Ising model on the triangular lattice, with J₁ and J₄

The infinite triangular lattice consists of the integer points (x, y), with metric R² = x² + xy + y². Each site has a spin σ = ±1, and H = Σ J σᵢσⱼ, counting each pair once, with couplings labelled by symmetry class.

class | R² | example | pairs per site
1 | 1 | (0,0) to (1,0) | 3
4 | 7 | (0,0) to (2,1) | 6

Bound the ground-state energy per site, E₀, for (J₁, J₄) = (2, −1), (1, 1), (−1, 1) and (−8, 1).

With spatial averages C = ⟨σᵢσⱼ⟩, the energy per site is E = 3J₁C₁ + 6J₄C₄. An inequality that holds in every state of a small cluster can be averaged over all the cluster's symmetry images. That makes it a linear constraint on these moments in any configuration, periodic or not. Below, a, b, c, … are the values on a cluster's sites, in order, and brackets give the classes of their pairs. Each step adds a constraint that the last optimum violates, and minimizes E again. The steps were picked from a wider search, with the final certificate known.

For (2, −1), E = 6C₁ − 6C₄. Term by term, E ≥ −12 at the moments (C₁, C₄) = (−1, 1).
On the triangle a (0,0), b (2,1), c (1,2) [bc in class 1; ab, ac in 4], ⟨(b+c−a)²⟩ = 3 + 2C₁ − 4C₄ ≥ 1, as the sum is odd, so L₁ = 1 + C₁ − 2C₄ ≥ 0. It was −2 at the last optimum; now linear programming gives E ≥ −6 at (−1, 0).
On the equilateral triangle a (0,0), b (1,0), c (0,1) [all pairs in class 1], (a+b+c)² ≥ 1 gives L₂ = 1 + 3C₁ ≥ 0. It was −2; now E ≥ −4 at (−1/3, 1/3).
The certificate is E + 4 = 3L₁ + L₂, in which no term is negative. From above, a search of periodic cells suggests σ = −1 only where x − y ≡ 0, 1 mod 4 (4-site cell). Per cell 8 of 12 and 8 of 24 pairs are antiparallel, which matches the optimum, so E₀ = −4.
Relative to the ordering energy (a uniformly random configuration’s energy minus this one’s), 4, the gap went 200%, 50%, 0, and dropping one constraint reopens it to 100% (L₁) or 50% (L₂). For general couplings the multipliers are −3J₄ on L₁ and J₁ + J₄ on L₂. Varying J₄ alone, the proof holds for −2 ≤ J₄ ≤ 0. Below −2 the structure is beaten by σ = +1 everywhere, with moments (1, 1). Above 0 it is beaten by σ = −1 only where y ≡ 0 mod 2 (2-site cell), with moments (−1/3, −1/3).

For (1, 1), E = 3C₁ + 6C₄. With L₁ and L₂, E ≥ −7 at (−1/3, −1).
On (3,0), (0,1), (1,3) [all pairs in class 4], (a+b+c)² ≥ 1 gives L₃ = 1 + 3C₄ ≥ 0. It was −2; now E ≥ −3 at (−1/3, −1/3).
The certificate is E + 3 = L₂ + 2L₃. Take σ = −1 only where y ≡ 0 mod 2 (2-site cell). Per cell 4 of 6 and 8 of 12 pairs are antiparallel, which matches the optimum, so E₀ = −3.
Relative to the ordering energy, 3, the gap went 133%, 0, and dropping one constraint reopens it to 67% (L₂) or 133% (L₃). The simpler choice of σ = +1 everywhere has moments (1, 1), so the certificate's nonzero terms are L₂ = 4 and L₃ = 4, and it lies 4 + 2·4 = 12 above the lower bound.

For (−1, 1), E = −3C₁ + 6C₄. With L₁ to L₃, E ≥ −5 at (1, −1/3).
On the parallelogram a (1,1), b (0,1), c (0,0), d (−1,0) [ab, bc, cd in 1; da in 4], one of a = b, b = c, c = d, d ≠ a must fail. Their failure rates obey 3(1 − C₁)/2 + (1 + C₄)/2 ≥ 1, or L₄ = 2 − 3C₁ + C₄ ≥ 0. It was −4/3; now E ≥ −11/3 at (5/9, −1/3).
The certificate is E + 11/3 = (5/3)L₃ + L₄. Take σ = −1 only where y ≡ 0, 1, 2 mod 6 (6-site cell). Per cell 4 of 18 and 24 of 36 pairs are antiparallel, which matches the optimum, so E₀ = −11/3.
Relative to the ordering energy, 11/3, the gap went 36%, 0, and dropping one constraint reopens it to 91% (L₃) or 36% (L₄). As C₁ = 5/9 + (1/9)L₃ − (1/3)L₄, any configuration within ε of E₀ has 5/9 − (1/3)ε ≤ C₁ ≤ 5/9 + (1/15)ε.

For (−8, 1), E = −24C₁ + 6C₄. With L₁ to L₄, E ≥ −18 at (1, 1).
The certificate is E + 18 = 6L₄ + 6(1 − C₁). Take σ = +1 everywhere. Per cell 0 of 3 and 0 of 6 pairs are antiparallel, which matches the optimum, so E₀ = −18.
Relative to the ordering energy, 18, dropping one constraint reopens the gap to 44% (L₄). For general couplings the multipliers are 6J₄ on L₄ and −3J₁ − 18J₄ on (1 − C₁). Varying J₄ alone, the proof holds for 0 ≤ J₄ ≤ 4/3. Above 4/3 the structure is beaten by σ = −1 only where y ≡ 0, 1, 2 mod 6 (6-site cell), with moments (5/9, −1/3).

The searches whose results were kept took 0.7 s.